Bounds on the magnetization curve of the spin-1/2 Heisenberg antiferromagnet on a partly diamond-decorated trellis lattice, J = (1/5, 1, 1/5, 1/5)

Spins 1/2 sit on the infinite trellis lattice with each bond of one kind replaced by a bonded pair of sites, each joined to both its ends. Its 2D cell has six sites (A1, A2, B1 to B4), and B1(−1,0) is B1 shifted by (−1,0) cells. Each cell's 13 bonds form four symmetry classes:
class 1, J₁ = 1/5: A1–B1, A1–B1(−1,0), A1–B2, A1–B2(−1,0), A2–B3, A2–B3(−1,0), A2–B4, A2–B4(−1,0) (making one-dimensional strands)
class 2, J₂ = 1: B1–B2, B3–B4 (making dimers)
class 3, J₃ = 1/5: A1–A2, A1–A2(1,0) (original bonds, making chains)
class 4, J₄ = 1/5: A1–A2(0,1) (original bonds, making dimers)
H = Σ J Sᵢ·Sⱼ − h Σ Sᶻᵢ counts each bond once, with ħ = 1. Bound the ground-state energy per site e at every h ≥ 0, and the field h* at which all spins become polarized.

Decimal bounds and ranges are rounded outwards (lower ends down, upper ends up), the cone's coefficient of sin²θ up and its highest h down. Nonzero gaps come from the rounded bounds.

Let c₁, c₂, c₃, c₄ be the mean of ⟨S·S⟩ over each class, and m that of ⟨Sᶻ⟩, which by site letter is m = (1/3)m(A) + (2/3)m(B). Then e = (4/15)c₁ + (1/3)c₂ + (1/15)c₃ + (1/30)c₄ − hm. A piece with total spin T has Tᶻ ≤ T, so any rising line under its levels, plotted against T, is an operator inequality in Tᶻ. Averaged over the piece's symmetry copies, it holds for these means in any state. S₁, S₂, … are a piece's spins as listed, and a sum of spins shares its letter with its quantum number.

The bond A1–B1 has levels −3/4, 1/4 at T = 0, 1, so c₁ ≥ max[−3/4, m(A) + m(B) − 3/4].
The bond B1–B2 likewise gives c₂ ≥ max[−3/4, 2m(B) − 3/4].
The bond A1–A2 likewise gives c₃ ≥ max[−3/4, 2m(A) − 3/4].
The bond A1–A2(0,1) likewise gives c₄ ≥ max[−3/4, 2m(A) − 3/4].
(a) On the triangle {A1, B1, B2}, T = S₁+S₂+S₃ gives S₁·S₂ + S₁·S₃ + S₂·S₃ = (1/2)T(T+1) − 9/8. Its lowest level for each T is −3/4, 3/4 at T = 1/2, 3/2, and Tᶻ averages to m(A) + 2m(B). So
  2c₁ + c₂ ≥ max[−3/4, (3/2)m(A) + 3m(B) − 3/2].
(b) On the three-arm star {A1, A2, A2(1,0), A2(0,1)}, K = S₂+S₃+S₄ and T = S₁+K give S₁·K = (1/2)T(T+1) − (1/2)K(K+1) − 3/8. Its lowest level for each T is −3/4, −5/4, 3/4 at T = 0, 1, 2, and Tᶻ averages to 4m(A). So
  2c₃ + c₄ ≥ max[−5/4, 8m(A) − 13/4].

Minimizing e under these, with c₁ ≤ 1/4, c₂ ≤ 1/4, c₃ ≤ 1/4, c₄ ≤ 1/4, |m(A)| ≤ 1/2 and |m(B)| ≤ 1/2, gives a broken line:
h | optimal c₁, c₂, c₃, c₄ | optimal m(A), m(B) | e ≥
0 to 3/5 | 0, −3/4, −5/12, −5/12 | 1/6, 0 | −7/24 − (1/18)h
3/5 to 6/5 | −1/6, −5/12, −5/12, −5/12 | 1/6, 1/6 | −9/40 − (1/6)h
above 6/5 | 1/4, 1/4, 1/4, 1/4 | 1/2, 1/2 | 7/40 − (1/2)h
As e is concave in h, and its slope is at least −1/2, only the corners need proof, each by a positive combination of the inequalities:
  h = 0: e = (1/5)c₂ + (2/15)(2c₁ + c₂) + (1/30)(2c₃ + c₄) ≥ −3/20 − 1/10 − 1/24 = −7/24
  h = 3/5: e = (1/5)(c₂ − 2m(B)) + (1/15)(c₃ − 2m(A)) + (1/30)(c₄ − 2m(A)) + (2/15)(2c₁ + c₂) ≥ −3/20 − 1/20 − 1/40 − 1/10 = −13/40
  h = 6/5: e = (1/5)(c₂ − 2m(B)) + (1/15)(c₃ − 2m(A)) + (1/30)(c₄ − 2m(A)) + (1/15)(4c₁ + 2c₂ − 3m(A) − 6m(B)) ≥ −3/20 − 1/20 − 1/40 − 1/5 = −17/40

Trial states give upper bounds. In the cone state the spins have azimuth 0° at A1, 180° at A2, 100° at B1, 255° at B2, 285° at B3, 80° at B4 in every cell, and one polar angle θ. So e ≤ −0.1149 sin²θ + (7/40) cos²θ − (1/2)h cos θ, which is least at cos θ ≈ 0.8624 h, up to 1.
State 1 has each class-2 bond at its lowest level with T = Tᶻ = 0, and the other spins up: c₁ = 0, c₂ = −3/4, c₃ = 1/4, c₄ = 1/4 and m = 1/6, so e ≤ −9/40 − (1/6)h.
State 2 has all spins up: c₁ = 1/4, c₂ = 1/4, c₃ = 1/4, c₄ = 1/4 and m = 1/2, so e ≤ 7/40 − (1/2)h.

The pieces are added one at a time below. Gaps are relative to 0.225, the size of the trial energy at h = 0. The last column is what the inequalities allow once e is at most the trial energy, before that is rounded.
h | e ≥ from bonds | with (a) | with (b) | e ≤ | gap | m over its saturated value
0 | −0.525 | −0.325 | −0.292 | −0.225 (state 1) | 30% | ≤ 0.34
0.2 | −0.525 | −0.325 | −0.303 | −0.258 (state 1) | 20% | ≤ 0.34
0.4 | −0.525 | −0.325 | −0.314 | −0.291 (state 1) | 10% | ≤ 0.34
0.6 | −0.525 | −0.325 | −0.325 | −0.325 (state 1) | 0% | 0.11 to 0.34
0.8 | −0.525 | −0.359 | −0.359 | −0.358 (state 1) | 0% (both are −43/120) | 1/3
1 | −0.525 | −0.392 | −0.392 | −0.391 (state 1) | 0% (both are −47/120) | 1/3

For 3/5 < h < 6/5 the lower bound meets state 1, which proves a magnetization plateau at m = 1/6, or 1/3 of saturation. Above h = 6/5 the lower bound equals the polarized state's energy, so h* ≤ 6/5 = 1.2. The cone is lower than that state up to h = 1.159. Small tilts εu, with u = 0, 0, 1, −1, 0, 0 on A1, A2, B1, B2, B3, B4, do better. As Σ(uᵢ − uⱼ)² is 4, 4, 0 and 0 by class, they change a cell's energy by ε²/2 times hΣSᵢuᵢ² − ΣJSᵢSⱼ(uᵢ − uⱼ)² = h − 6/5, which is negative for h < 6/5. So h* = 6/5 exactly.